Ground-state bootstrap of coupled anharmonic modes

On the whole of ℝ³, with ħ = 1, H = ½(p_x² + p_y² + p_z²) + V and
  V = 0.5x² + 0.5x⁴ + 2y² + 0.25y⁴ + 0.5z⁴ − 0.5x²y² + 2x²z² − 0.1xz.
Bound the ground energy E₀ on both sides.

Bounds, including derived ones, are rounded outwards (lower ones down, upper ones up). Widths, growth factors and percentages come from the printed numbers, and keep two significant digits.

The ground state is invariant under y → −y and (x, z) → (−x, −z). The partial derivatives of V are
  V_x = 2x³ − xy² + 4xz² + x − 0.1z
  V_y = −x²y + y³ + 4y
  V_z = 4x²z + 2z³ − 0.1x
Stationarity, ⟨[H, O]⟩ = 0, gives
  O = xp_x: ⟨p_x²⟩ = 2⟨x⁴⟩ − ⟨x²y²⟩ + 4⟨x²z²⟩ + ⟨x²⟩ − 0.1⟨xz⟩
  O = yp_y: ⟨p_y²⟩ = −⟨x²y²⟩ + ⟨y⁴⟩ + 4⟨y²⟩
  O = zp_z: ⟨p_z²⟩ = 4⟨x²z²⟩ + 2⟨z⁴⟩ − 0.1⟨xz⟩
  O = xp_z − zp_x: 2⟨x³z⟩ + ⟨xy²z⟩ − 2⟨xz³⟩ − 0.1⟨x²⟩ − ⟨xz⟩ + 0.1⟨z²⟩ = 0
So E₀ = ⟨ε⟩, with ε = 1.5x⁴ − 1.5x²y² + 6x²z² + 0.75y⁴ + 1.5z⁴ + x² − 0.2xz + 4y².

Every state has ⟨O†O⟩ ≥ 0, and the ground state also has ⟨O†[H, O]⟩ ≥ 0, as O cannot lower its energy. For O = ∂_x + W, with a polynomial W, these are ⟨P⟩ ≥ 0 and ⟨N⟩ ≥ 0, where
  P = xV_x + W² − W_x, N = ½V_xx − 2WV_x + 0.5|∇W|², and likewise in the other variables.

From below:
  O = ∂_x + 1.5x: P₁ = 2x⁴ − x²y² + 4x²z² + 3.25x² − 0.1xz − 1.5
  O = ∂_y + 1.9y: P₂ = −x²y² + y⁴ + 7.61y² − 1.9
  O = ∂_z + 1.2z: P₃ = 4x²z² + 2z⁴ − 0.1xz + 1.44z² − 1.2
  ε − 0.5P₁ − 0.5P₂ − 0.5P₃ = 0.5x⁴ − 0.5x²y² + 2x²z² + 0.25y⁴ + 0.5z⁴ − 0.625x² − 0.1xz + 0.195y² − 0.72z² + 2.3
This equals 2.03 + 0.27y²z² + vᵀGv, where the positive pivots of G's Gaussian elimination show that it is a sum of squares:
  v = (z², y², xz, x², 1), G = [0.5, −0.135, 0, 0.43, −0.36; −0.135, 0.25, 0, −0.25, 0.0975; 0, 0, 1.14, 0, −0.05; 0.43, −0.25, 0, 0.5, −0.3125; −0.36, 0.0975, −0.05, −0.3125, 0.27], pivots ≈ 0.50, 0.21, 1.1, 0.046, 0.0084
Hence E₀ ≥ 2.03.

From above:
  O = ∂_x + 2.4x: N₄ = −9.6x⁴ + 4.8x²y² − 19.2x²z² − 1.8x² + 0.48xz − 0.5y² + 2z² + 3.38
  O = ∂_y + 2.1y: N₅ = 4.2x²y² − 4.2y⁴ − 0.5x² − 15.3y² + 4.205
  O = ∂_z + 2.3z: N₆ = −18.4x²z² − 9.2z⁴ + 2x² + 0.46xz + 3z² + 2.645
  −ε − 0.22N₄ − 0.27N₅ − 0.23N₆ = 0.612x⁴ − 0.69x²y² + 2.456x²z² + 0.384y⁴ + 0.616z⁴ − 0.929x² − 0.0114xz + 0.241y² − 1.13z² − 2.4873
This equals −3.03 + 0.3y²z² + vᵀGv:
  v = (z², y², xz, x², 1), G = [0.616, −0.15, 0, 0.5, −0.565; −0.15, 0.384, 0, −0.345, 0.1205; 0, 0, 1.456, 0, −0.0057; 0.5, −0.345, 0, 0.612, −0.4645; −0.565, 0.1205, −0.0057, −0.4645, 0.5427], pivots ≈ 0.62, 0.35, 1.5, 0.063, 0.019
Hence E₀ ≤ 3.03.

Give weight 1 to x, y and z and weight 2 to each momentum. Both conditions, for all O up to a total weight, and stationarity, for products of two such O, form a semidefinite program in the moments. Its least and greatest ⟨H⟩ bound E₀, and its duals are checked exactly. The width between the bounds is relative to the zero-point energy, E₀ − min V ≈ 2.41.

constraints | free moments | lower | upper | width | seconds
⟨V⟩ with position moments only | 13 | −0.0001 | none | — | 0.03
weight 2, without ⟨O†[H, O]⟩ ≥ 0 | 12 | 2.05 | none | — | 0.03
weight 2 (13 operators) | 12 | 2.05 | 2.99 | 0.39 | 0.05
weight 3 (32 operators) | 32 | 2.4103 | 2.445 | 0.014 | 0.1
weight 4 (71 operators) | 65 | 2.412880 | 2.41333 | 1.9×10⁻⁴ | 1
weight 5 (140 operators) | 129 | 2.41289331 | 2.41289381 | 2.1×10⁻⁷ | 8

Trial states give E₀ ≤ 2.424 (Hartree product) and E₀ ≤ 2.41289334 (24 oscillator states a variable). The bootstrap's upper bound passes the first at weight 4.

With constraints left out at weight 4, each bound's distance from the opposite end of the best interval, [2.41289331, 2.41289334], grows by the factor in brackets:

restriction | lower | upper
no O above weight 2 mixes variables | 2.28 (×10000) | 2.64 (×520)
no O above weight 2 mixes three variables | 2.412878 (×1.1) | 2.41335 (×1.0)
⟨O†O⟩ only to weight 3 | 2.4106 (×170) | 2.4216 (×20)
no O of weight 4 acts on x | 2.4118 (×82) | 2.437 (×55)
no O of weight 4 acts on y | 2.412798 (×7.1) | 2.4153 (×5.5)

The same constraints bound other means. The further columns are uncertified.

mean of | certified at weight 4 | a loose optimum at weight 2, without ⟨O†[H, O]⟩ ≥ 0 | Hartree product state
x² | [0.27264, 0.27312] | 0.34 | 0.27
y² | [0.23805, 0.23808] | 0.26 | 0.24
z² | [0.30703, 0.30775] | 0.43 | 0.30
x²y² | [0.06687, 0.06701] | 0.24 | 0.064
y²z² | [0.07289, 0.07308] | 0 within 10⁻⁴ | 0.072
xz | [0.00358, 0.00410] | 0.0088 | 0 within 10⁻⁴
x⁴ | [0.21232, 0.21293] | 0.32 | 0.20
p_x² | [0.92921, 0.92976] | 0.73 | 0.94

The covariance of x² and y² is in [0.00184, 0.00211], so they are correlated. The variance of z is at least 0.307, so the dipole sum rule makes its polarizability at least 4 × 0.307² ≥ 0.376. A Gaussian with variances 0.27, 0.24 and 0.3 gives E₀ ≤ 2.4327, above the best upper bound by 0.82% of the zero-point energy.